A sum of squares for two coupled anharmonic coordinates

(a) A particle in two dimensions has H = −∇² + V with V = 9x⁴ + x²y²/2 + y⁴/4 − x²/2 + y² (ħ²/2m = 1). E₀ is its lowest energy. Enclose E₀ between a sum of squares and a Gaussian.
(b) As in (a), with V = 9x⁴ + x²y²/2 + y⁴/2 − x²/2 + y².
(c) As in (a), with V = 9x⁴ + x²y²/2 + y⁴ − x²/2 + y².

Bounds are rounded outwards (lower ones down, upper ones up). Gaps and percentages come from the rounded numbers as printed.

(a) For any real vector field W, H = ΣAᵢ†Aᵢ + U with Aᵢ = ∂ᵢ + Wᵢ and U = V + div W − |W|². So E₀ ≥ min U.

W = (5x/4, 5y/4) has div W = 5/2 and |W|² = 25x²/16 + 25y²/16, so
  U = 9x⁴ + x²y²/2 + y⁴/4 − 33x²/16 − 9y²/16 + 5/2
    = 9(x² + y²/36 − 49/288)² + (35/144)(y² − 55/56)² + x² + 3593/1792
and E₀ ≥ 3593/1792 > 2.005.

W = (2x, 5y/4) has div W = 13/4 and |W|² = 4x² + 25y²/16, so
  U = 9x⁴ + x²y²/2 + y⁴/4 − 9x²/2 − 9y²/16 + 13/4
    = 9(x² + y²/36 − 1/4)² + (35/144)(y² − 9/10)² + 797/320
and E₀ ≥ 797/320 > 2.490.

Upper bound. Let ψ² be Gaussian with variances (α, β) and mean 0, so that its kinetic energy is 1/(4α) + 1/(4β). Here ⟨V⟩ = 27α² + αβ/2 + 3β²/4 − α/2 + β. With α = 1/6 and β = 1/3, E₀ ≤ (3/2 + 3/4) + (3/4 + 1/36 + 1/12 − 1/12 + 1/3) = 121/36 < 3.362.

So 2.490 ≤ E₀ ≤ 3.362, a gap of 26% of the zero-point energy (3.30). Numerically (uncertified) E₀ ≈ 3.2943. On the same scale the lower bounds 2.005 and 2.490 miss it by 39% and 24%, and the upper by 2.1%.

(b) W = (4x/3, 4y/3) has div W = 8/3 and |W|² = 16x²/9 + 16y²/9, so
  U = 9x⁴ + x²y²/2 + y⁴/2 − 41x²/18 − 7y²/9 + 8/3
    = 9(x² + y²/36 − 41/324)² + (71/144)(y² − 463/639)² + 2893/1278
and E₀ ≥ 2893/1278 > 2.26.

W = (2x, 4y/3) has div W = 10/3 and |W|² = 4x² + 16y²/9, so
  U = 9x⁴ + x²y²/2 + y⁴/2 − 9x²/2 − 7y²/9 + 10/3
    = 9(x² + y²/36 − 1/4)² + (71/144)(y² − 47/71)² + 3265/1278
and E₀ ≥ 3265/1278 > 2.55.

Upper bound. Here ⟨V⟩ = 27α² + αβ/2 + 3β²/2 − α/2 + β. With α = 1/6 and β = 1/3, E₀ ≤ (3/2 + 3/4) + (3/4 + 1/36 + 1/6 − 1/12 + 1/3) = 31/9 < 3.45.

So 2.55 ≤ E₀ ≤ 3.45, a gap of 26% of the zero-point energy (3.40). Numerically (uncertified) E₀ ≈ 3.391. On the same scale the lower bounds 2.26 and 2.55 miss it by 33% and 25%, and the upper by 1.7%.

(c) W = (3x/2, 3y/2) has div W = 3 and |W|² = 9x²/4 + 9y²/4, so
  U = 9x⁴ + x²y²/2 + y⁴ − 11x²/4 − 5y²/4 + 3
    = 9(x² + y²/36 − 11/72)² + (143/144)(y² − 13/22)² + 215/88
and E₀ ≥ 215/88 > 2.443.

W = (2x, 3y/2) has div W = 7/2 and |W|² = 4x² + 9y²/4, so
  U = 9x⁴ + x²y²/2 + y⁴ − 9x²/2 − 5y²/4 + 7/2
    = 9(x² + y²/36 − 1/4)² + (143/144)(y² − 81/143)² + 749/286
and E₀ ≥ 749/286 > 2.618.

Upper bound. Here ⟨V⟩ = 27α² + αβ/2 + 3β² − α/2 + β. With α = 1/6 and β = 1/3, E₀ ≤ (3/2 + 3/4) + (3/4 + 1/36 + 1/3 − 1/12 + 1/3) = 65/18 < 3.612.

So 2.618 ≤ E₀ ≤ 3.612, a gap of 28% of the zero-point energy (3.54). Numerically (uncertified) E₀ ≈ 3.5368. On the same scale the lower bounds 2.443 and 2.618 miss it by 31% and 26%, and the upper by 2.1%.